Anisotropic Rabi model with a Stark term: fifth level of a sector

A doublet (σz = ±1, σ₊ = σ₋† = |↑⟩⟨↓|) couples to an untruncated oscillator a. In units of a's quantum,
H = a†a + 2.5σz + 0.25σz a†a + 0.8(aσ₊ + a†σ₋) + 0.4(a†σ₊ + aσ₋).
Enclose the fifth-lowest eigenvalue E among the states that H connects to |0,↓⟩ (no quanta).

Bounds are rounded outwards (lower ones down, upper ones up). Gaps and percentage errors come from the printed numbers.

aσ₊ annihilates |0,↓⟩, and a†σ₊ and a†σ₋ alternately generate |0,↓⟩, |1,↑⟩, |2,↓⟩, |3,↑⟩, |4,↓⟩, …. In this chain d(n) = ⟨n|H|n⟩ and β(n) = ⟨n−1|H|n⟩², counting sites from 0.
|2j,↓⟩: d(2j) = 2j − 2.5 − 0.25(2j) = 1.5j − 2.5, β(2j) = 0.64(2j).
|2j+1,↑⟩: d(2j+1) = (2j+1) + 2.5 + 0.25(2j+1) = 2.5j + 3.75, β(2j+1) = 0.16(2j+1).
Thus d = −2.5, 3.75, −1, 6.25, 0.5, 8.75, 2, 11.25, … and β = 0, 0.16, 1.28, 0.48, 2.56, 0.8, 3.84, 1.12, ….

For any weight q > 0, a link can lower the energy by at most qψ(n)² + (β/q)ψ(n−1)², by a completed square. So H ≥ diag R, with R(n) = d(n) − q(n) − β(n+1)/q(n+1) and q(0) = 0. For the tail, q(2j) = 0.2(2j) and q(2j+1) = 0.8(2j+1) give
R(2j) = 1.5j − 2.5 − 0.2(2j) − 0.2 = 1.1j − 2.7,
R(2j+1) = 2.5j + 3.75 − 0.8(2j+1) − 3.2 = 0.9j − 0.25.
Beyond site 12, R(n) ≥ R(14) = 5 ≥ x = 2.766, so there the pivots of H − x, eliminated inwards by p(n) = d(n) − x − β(n+1)/p(n+1), are at least q(n). From q(13) = 10.4, rounding down:
p(12): 3.734 − 2.08/10.4 → 3.534
p(11): 13.484 − 7.68/3.534 → 11.31
p(10): 2.234 − 1.76/11.31 → 2.078
p(9): 10.984 − 6.4/2.078 → 7.904
p(8): 0.734 − 1.44/7.904 → 0.551
p(7): 8.484 − 5.12/0.551 → −0.809
p(6): −0.766 + 1.12/0.809 → 0.618
p(5): 5.984 − 3.84/0.618 → −0.23
p(4): −2.266 + 0.8/0.23 → 1.212
p(3): 3.484 − 2.56/1.212 → 1.371
p(2): −3.766 − 0.48/1.371 → −4.117
p(1): 0.984 + 1.28/4.117 → 1.294
p(0): −5.266 − 0.16/1.294 → −5.39
With four negative pivots, Sylvester's law of inertia allows at most four levels below x, so E ≥ 2.766.

Cutting the chain after site 12 can only raise each level (Ritz). At x = 2.768, rounding up:
p(12): 3.732 → 3.732
p(11): 13.482 − 7.68/3.732 → 11.425
p(10): 2.232 − 1.76/11.425 → 2.078
p(9): 10.982 − 6.4/2.078 → 7.903
p(8): 0.732 − 1.44/7.903 → 0.55
p(7): 8.482 − 5.12/0.55 → −0.827
p(6): −0.768 + 1.12/0.827 → 0.587
p(5): 5.982 − 3.84/0.587 → −0.559
p(4): −2.268 + 0.8/0.559 → −0.836
p(3): 3.482 + 2.56/0.836 → 6.545
p(2): −3.768 − 0.48/6.545 → −3.841
p(1): 0.982 + 1.28/3.841 → 1.316
p(0): −5.268 − 0.16/1.316 → −5.389
Five are negative, so E < 2.768.

Likewise, with more digits and enough sites to converge, for levels 1 to 6:
level | uncoupled | lower | upper
1 | −2.5 | −2.5296 | −2.5295
2 | −1 | −1.3244 | −1.3243
3 | 0.5 | −0.0059 | −0.0058
4 | 2 | 1.3651 | 1.3652
5 | 3.5 | 2.7669 | 2.7670
6 | 3.75 | 4.0213 | 4.0214
Levels 1 and 2 stay at least 1.20 apart.

Levels 4 to 6 have the mean spacing D ≈ 1.33. Each row is a separate certificate, whose pivots keep more digits than the worked ones.
last site kept | lower (pivots) | upper (chain cut there) | gap/D | time
4 | 0.60 (tail) | 6.73 | 4.6 | 4 ms
5 | 0.60 (tail) | 6.71 | 4.6 | 3 ms
7 | 1.70 (tail) | 4.03 | 1.8 | 3 ms
10 | 2.7655 | 2.7711 | 0.0042 | 4 ms
12 | 2.766887 | 2.766935 | 3.6e-5 | 4 ms
15 | 2.766900441 | 2.766900465 | 1.8e-8 | 4 ms
(tail): set by the least R further out.

The uncertified eigenvector's largest weights are 86.5% on |8,↓⟩, 5.1% on |7,↑⟩ and 3.0% on |6,↓⟩, with ⟨a†a⟩ ≈ 7.96 and ⟨σz⟩ ≈ −0.851. Second-order perturbation theory about site 8 gives 3.5 − 5.12/7.75 − 1.44/10.25 ≈ 2.699, which is too low by 5.1% of D.